The lowest ¹S level of Li⁺, with all forces screened at κ = 2

Two electrons move in continuous space around a fixed nucleus of charge 3. In atomic units,
H = p₁²/2 + p₂²/2 − 3exp(−2r₁)/r₁ − 3exp(−2r₂)/r₂ + exp(−2r₁₂)/r₁₂.
The ¹S sector has L = 0, even parity and symmetry in the positions of 1 and 2. Its continuum starts at E∞, the screened 1s energy of Li²⁺. Enclose its lowest level E₁, relative to the binding energy B₁ = E∞ − E₁, taking the bound on E₂ from a homotopy.

Bounds and the final range are rounded outwards (lower ends down, upper ends up). Gaps and shortfalls come from the printed numbers, unless stated otherwise.

The start. Dropping exp(−2r₁₂)/r₁₂ leaves H(0), two electrons in −3exp(−2r)/r. Counting nodes in interval arithmetic gives −0.74202608 ≤ E∞ ≤ −0.74202607. Every other orbital lies above −0.010, and twice that exceeds E∞, so below E∞ one electron stays in 1s. Screening raises a level by between 0 and 6:
orbital | Coulomb | screened ≥ | Coulomb + 6
1s | −4.5000 | −0.7421 | 1.5000
There is no 2s level below −0.01.
Adding E∞, the lowest ¹S levels of H(0) are at least −1.4842 (1s²) and −0.7521 (all the rest).

The homotopy. H(t) = H(0) + t exp(−2r₁₂)/r₁₂ increases with t, so E₂ ≥ −0.7521, which is H(0)'s bound, holds at t = 1 too, with no intermediate step.

Temple and Lehmann. Take the bound on E₂ as ρ = −0.7521. No level lies between E₁ and ρ, so (H − E₁)(H + 0.7521) ≥ 0. Any ψ with ⟨H⟩ < −0.7521 and variance σ² then gives E₁ ≥ ⟨H⟩ − σ²/(−0.7521 − ⟨H⟩). Temple's bound uses the lowest Rayleigh–Ritz function, and Lehmann's the function that maximizes the right-hand side, among
ψ = P(Ω) exp(−3r₁ − 1.8r₂) + P(Ω − 2) exp(−6.6r₁ − 6.6r₂) + (1 ↔ 2),
where each P(n) is any polynomial of degree n in r₁, r₂, r₁₂ (absent for n < 0). The table gives the Ritz upper bound, that function's variance, the two lower bounds, and the gap from Lehmann to Ritz.
Ω | terms | Ritz | σ² | Temple | Lehmann | gap/B₁ | seconds
0 | 1 | −0.972 | 1.787 | −9.1 | −9.1 | 21 | 0.03
1 | 4 | −1.065 | 1.23 | −5.0 | −3.4 | 6.1 | 0.05
2 | 11 | −1.117 | 0.153 | −1.54 | −1.213 | 0.25 | 0.1
3 | 23 | −1.122 | 0.03184 | −1.209 | −1.144 | 0.058 | 0.3
4 | 42 | −1.1229 | 0.00479 | −1.136 | −1.1256 | 0.0071 | 0.5
5 | 69 | −1.12305 | 7.08e-4 | −1.1250 | −1.12343 | 0.0010 | 1
6 | 106 | −1.123068 | 9.47e-5 | −1.12333 | −1.123113 | 1.2e-4 | 3
7 | 154 | −1.1230699 | 1.34e-5 | −1.123107 | −1.1230773 | 1.9e-5 | 5
At Ω = 2, by the unrounded values, Lehmann gives up about 0.0066 in ⟨H⟩ to cut σ² from 0.153 to 0.0365. Interval arithmetic certifies −1.1230773 ≤ E₁ ≤ −1.1230699, and the upper bound gives the scale B₁ ≈ 0.3810.

A certificate of 8 terms:
ψ = (1 − 1.3r₂ + 0.33r₁₂ + 0.81r₂² + 1.7r₁² − 0.11r₁₂² − 1.7r₁²r₂ + 0.85r₁²r₂²) exp(−3r₁ − 1.8r₂) + (1 ↔ 2)
has ⟨H⟩ ≈ −1.113 and σ² ≈ 0.0572. Subtracting 0.0572/0.3609 gives E₁ ≥ −1.28, which is 0.41 B₁ short of the upper bound. Refitting without each term in turn, with unrounded coefficients, multiplies the shortfall by 39, 5.5, 6.4, 12, 2.3, 1.9, 2.3, 3.9.

What mattered for E₁. With the space at Ω = 6 restricted in one way at a time, the unrounded bounds lie this far from the unrounded Ritz value at Ω = 7, in units of B₁:
restriction | terms | Ritz above | Lehmann below
full space | 106 | 3.4e-6 | 1.1e-4
without exp(−6.6r₁ − 6.6r₂) | 84 | 2.8e-5 | 0.0030
no r₁₂ in P | 37 | 0.026 | 2.2
even powers of r₁₂ in P | 64 | 0.0033 | 1.2
P linear in r₁₂ | 64 | 0.0016 | 0.23
P quadratic in r₁₂ | 83 | 1.0e-4 | 0.018

What follows. One unit of energy is about 27.211 eV, and the approximate values come from the lower ends. The last 2 columns show how far each lower bound falls short of the best upper one, divided by that level's scale.
k | Bₖ | ≈ Bₖ in eV | H(0) | Lehmann
1 | 0.3810438 to 0.3810513 | 10.4 | 0.95 | 1.9e-5
Any second ¹S level is bound by at most 0.011.